A ground-state bootstrap for a spin-½ chain with XX, XZ, ZX and YY terms

Each site n ∈ ℤ has a spin ½, with Pauli matrices Xₙ, Yₙ, Zₙ, and

H = Σₙ [−XₙXₙ₊₁ + 0.25 (XₙZₙ₊₁ + ZₙXₙ₊₁) − 0.5 YₙYₙ₊₁].

Without a trial state, bound ⟨XₙZₙ₊₁⟩ and the energy per site, e, in every translation-invariant ground state.

Bounds are rounded outwards (lower ones down, upper ones up). Widths and percentages come from the printed bounds.

A ground state is stationary and no local operator A can lower its energy, so ⟨[H, A]⟩ = 0 and ⟨A†[H, A]⟩ ≥ 0. Here

[H, Xₙ] = 2i(0.25Xₙ₋₁Yₙ + 0.5Yₙ₋₁Zₙ + 0.25YₙXₙ₊₁ + 0.5ZₙYₙ₊₁),
[H, Yₙ] = 2i(−0.25Xₙ₋₁Xₙ − Xₙ₋₁Zₙ + 0.25Zₙ₋₁Zₙ − 0.25XₙXₙ₊₁ − ZₙXₙ₊₁ + 0.25ZₙZₙ₊₁),
[H, Zₙ] = 2i(Xₙ₋₁Yₙ − 0.5Yₙ₋₁Xₙ − 0.25Zₙ₋₁Yₙ − 0.5XₙYₙ₊₁ + YₙXₙ₊₁ − 0.25YₙZₙ₊₁).

A semidefinite program over locally translation-invariant density matrices on three spins gives only ⟨XₙZₙ₊₁⟩ ≥ −0.708. Each line adds one equation, or the real part of one inequality, rescaled and with its strings translated to the origin. It was picked for its gain and brevity, from up to 12 violated ones tried at that step. Its value at the previous optimum and the program's new bound follow. Any last steps that gained almost nothing are left out.
- A = Y₁ + iZ₁X₂: ⟨8X₁X₂ − X₁Z₂ + 2Y₁Y₂ − 2Z₁X₂ − 4X₁X₃ + Z₁X₃⟩ ≥ 4 (was 0.76), and now ⟨XₙZₙ₊₁⟩ ≥ −0.629.
- A = Y₁: ⟨X₁X₂ + 2X₁Z₂ + 2Z₁X₂ − Z₁Z₂⟩ = 0 (was −1.96), and now ⟨XₙZₙ₊₁⟩ ≥ −0.507.
- A = 2X₁ − iY₁X₂ − iZ₁Y₂: ⟨8X₁X₂ + 3X₁Z₂ + 13Y₁Y₂ − 7Z₁X₂ − X₁X₃ − 4X₁Z₃ − 4Y₁Y₃ + Z₁Z₃⟩ ≥ 6 (was 1.09), and now ⟨XₙZₙ₊₁⟩ ≥ −0.436.

Starting afresh from ⟨XₙZₙ₊₁⟩ ≤ 0.708:
- A = X₂ + Z₂ − iX₁Y₂: ⟨18X₁X₂ − 9X₁Z₂ + 12Y₁Y₂ − 3Z₁X₂ + 6Z₁Z₂ − 10X₁X₃ + 2X₁Z₃⟩ ≥ 10 (was −6.50), and now ⟨XₙZₙ₊₁⟩ ≤ 0.329.
- A = 2X₂ − 2iY₁Z₂ − iZ₁Y₂: ⟨32X₁X₂ − 17X₁Z₂ + 36Y₁Y₂ − 3Z₁X₂ − 8Z₁Z₂ + 32X₁X₃ − 4X₁Z₃ − 16Y₁Y₃ − 8Z₁X₃⟩ ≥ 16 (was −4.35), and now ⟨XₙZₙ₊₁⟩ ≤ 0.319.
- A = Y₁: ⟨X₁X₂ + 2X₁Z₂ + 2Z₁X₂ − Z₁Z₂⟩ = 0 (was 1.01), and now ⟨XₙZₙ₊₁⟩ ≤ 0.237.
- A = X₁ + 2X₂ − iY₁Z₂: ⟨2X₁X₂ − 4X₁Z₂ + 12Y₁Y₂ − Z₁X₂ − 4Z₁Z₂ − X₁Z₃ − 4Y₁Y₃⟩ ≥ 4 (was 1.54), and now ⟨XₙZₙ₊₁⟩ ≤ 0.171.

Starting afresh from e ≤ 1.150:
- A = Z₂ − iX₁Y₂: ⟨8X₁X₂ − 2X₁Z₂ + 4Y₁Y₂ − Z₁X₂ + 2Z₁Z₂ − 4X₁X₃ + X₁Z₃⟩ ≥ 4 (was −13.24), and now e ≤ 0.069.
- A = X₁ − iY₁Z₂ − iZ₁Y₂: ⟨12X₁X₂ − 3X₁Z₂ + 12Y₁Y₂ − 5Z₁X₂ − 4Z₁Z₂ + 16X₁X₃ − 4X₁Z₃ − 4Y₁Y₃ − 2Z₁X₃⟩ ≥ 4 (was −22.51), and now e ≤ −0.356.
- A = 2Y₁ + iX₁Z₂ + 2iZ₁X₂: ⟨36X₁X₂ − 5X₁Z₂ + 2Y₁Y₂ − 8Z₁X₂ − 8Z₁Z₂ − 16X₁X₃ − 2X₁Z₃ + 8Y₁Y₃ + 4Z₁X₃⟩ ≥ 16 (was 4.36), and now e ≤ −0.406.

The state may be averaged over complex conjugation and over the Pauli strings that commute with H, which settles many equations. With the remaining ones that fit the window (for single strings A within it), and the inequalities of all A on k adjacent spins, the bounds are as follows. Widths are those of e, relative to the estimate |e| ≈ 1.13312 from the trial state below.

spins | k | equations | ⟨XₙZₙ₊₁⟩ | e | width / |e| | time
3 | 2 | 1 | −0.361 to 0.001 | −1.195 to −0.539 | 58% | 0.07 s
4 | 3 | 14 | −0.314 to −0.130 | −1.195 to −0.769 | 38% | 0.3 s
5 | 3 | 40 | −0.297 to −0.165 | −1.150 to −0.814 | 30% | 0.5 s
6 | 3 | 200 | −0.292 to −0.174 | −1.150 to −0.867 | 25% | 8 s

A matrix-product state of bond dimension 16 has ⟨XₙZₙ₊₁⟩ = −0.2643 and proves e ≤ −1.13312. On six spins:

conditions | ⟨XₙZₙ₊₁⟩
equations only | −0.455 to 0.480
equations, k = 1 | −0.445 to 0.434
equations, k = 2 | −0.319 to −0.074
equations, k = 3 | −0.292 to −0.174
e ≤ −1.13312 only | −0.387 to −0.148
equations, k = 3, e ≤ −1.13312 | −0.278 to −0.258

The interval from commutators, of width 0.118, is 2.0 times narrower than the one from the trial energy, of width 0.239. On six spins positivity alone gives e ≥ −1.150, and commutators add nothing to these digits. Without a trial state, the best bounds are −0.292 ≤ ⟨XₙZₙ₊₁⟩ ≤ −0.174 and −1.150 ≤ e ≤ −0.867. They come from the first table's row for six spins. The programs' certificates are not printed.